Stability against breakup of ⁷Li π⁻ π⁻ μ⁻

Four point charges move in continuous three-dimensional space, with H = Σ pᵢ²/2mᵢ + Σᵢ<ⱼ qᵢqⱼ/rᵢⱼ and ħ = 1. Particles 1 to 4 are ⁷Li, π⁻, π⁻, μ⁻, with charges +3, −1, −1, −1 and masses 61.84, 1.321, 1.321, 1 in muon masses, so that energies are in muonic hartree. Only Coulomb forces act, and nothing decays. E is the bottom of the spectrum, at zero total momentum, with identical particles symmetric in space. Labels such as 12 name groups of particles. Is there a bound state, and by how much?

All bounds are rounded outwards (lower ones down, upper ones up). Percentages come from the printed numbers and, except the first trial function's, are rounded down.

By the HVZ theorem the continuum starts at the lowest breakup into two fragments. A trial energy proves binding only against lower bounds on those. A fragment with no attraction counts as 0, and a pair with attraction −g/r and ν = 1/mᵢ + 1/mⱼ has −g²/(2ν). Triples are bounded below by a verified local energy (Barta) or by their pairs. Upper bounds come from Gaussians or from their own breakups. Rounded outwards:
12 (⁷Li π⁻), 13: g = 3, ν = 1/61.84 + 1/1.321, energy [−5.8202, −5.8201]
14 (⁷Li μ⁻): g = 3, ν = 1/61.84 + 1, energy [−4.4284, −4.4283]
123 (⁷Li π⁻ π⁻): [−9.4295, −9.4085], at least 61% below its pair 12
124 (⁷Li π⁻ μ⁻), 134: [−8.3551, −8.3359], at least 43% below its pair 12

The breakups, up to symmetry, are:
fragments | their charges | energy
123 + 4 | +1, −1 | [−9.4295, −9.4085]
124 + 3 | +1, −1 | [−8.3551, −8.3359]
12 + 34 | +2, −2 | [−5.8202, −5.8201]
14 + 23 | +2, −2 | [−4.4284, −4.4283]
234 + 1 | −3, +3 | 0
The lowest is 123 + 4. If the lowest breakup has oppositely charged fragments, their 1/r tail binds them. Here every breakup is of that type. So the system is bound whatever a trial function gives.

A first trial function is exp(−Σ aᵢⱼrᵢⱼ²), with a₁₂ = a₁₃ = 3.2, a₁₄ = 0.57 and the rest zero. Its kinetic energy is (3/2)Σaν ≈ (3/2)(2 × 3.2 × 0.7732 + 0.57 × 1.016) ≈ 8.29. Each ⟨1/r⟩ is √(8/(πΩ)), where Ω is the pair's resistance in a network of conductances aᵢⱼ: Ω₁₂ = Ω₁₃ = 0.3125, Ω₁₄ = 1.754, Ω₂₃ = 0.6250, Ω₂₄ = Ω₃₄ = 2.067. The potential energy is −6 × 2.855 − 3 × 1.205 + 2.019 + 2 × 1.110 ≈ −16.51. The total, about −8.22, is 13% short of −9.4295.

Sums of such Gaussians, symmetrized and with every aᵢⱼ locally optimized as a random search adds terms, under a growing cap on their widths, give in ball arithmetic the upper bounds U. Margins are relative, and rounded down.
Gaussians | U | margin below −9.4295 | below −9.4085 (no proof) | seconds
1 | −8.95 | −5.09% | −4.88% | 0.03
3 | −9.99 | 5.94% | 6.18% | 0.09
8 | −10.32 | 9.44% | 9.68% | 0.3
20 | −10.4069 | 10.3% | 10.6% | 1.3
60 | −10.4219 | 10.5% | 10.7% | 3.7
200 | −10.4228 | 10.5% | 10.7% | 18

U first passes −9.4295 with three Gaussians. The system is bound, by at least 0.993. A separate splitting of H into triples gives E ≥ −10.550, so the binding energy is at most 1.15.

In the last trial state (⟨1/r⟩ is rounded so as to raise the energy, and ⟨r⟩ is uncertified):
pairs | qᵢqⱼ | ⟨1/r⟩ | ⟨r⟩ | ⟨r⟩ of the pair alone
12, 13 | −3 | 3.2547 | 0.486 | 0.387
14 | −3 | 1.9857 | 0.826 | 0.508
23 | +1 | 1.8695 | 0.733 | –
24, 34 | +1 | 1.3852 | 1.01 | –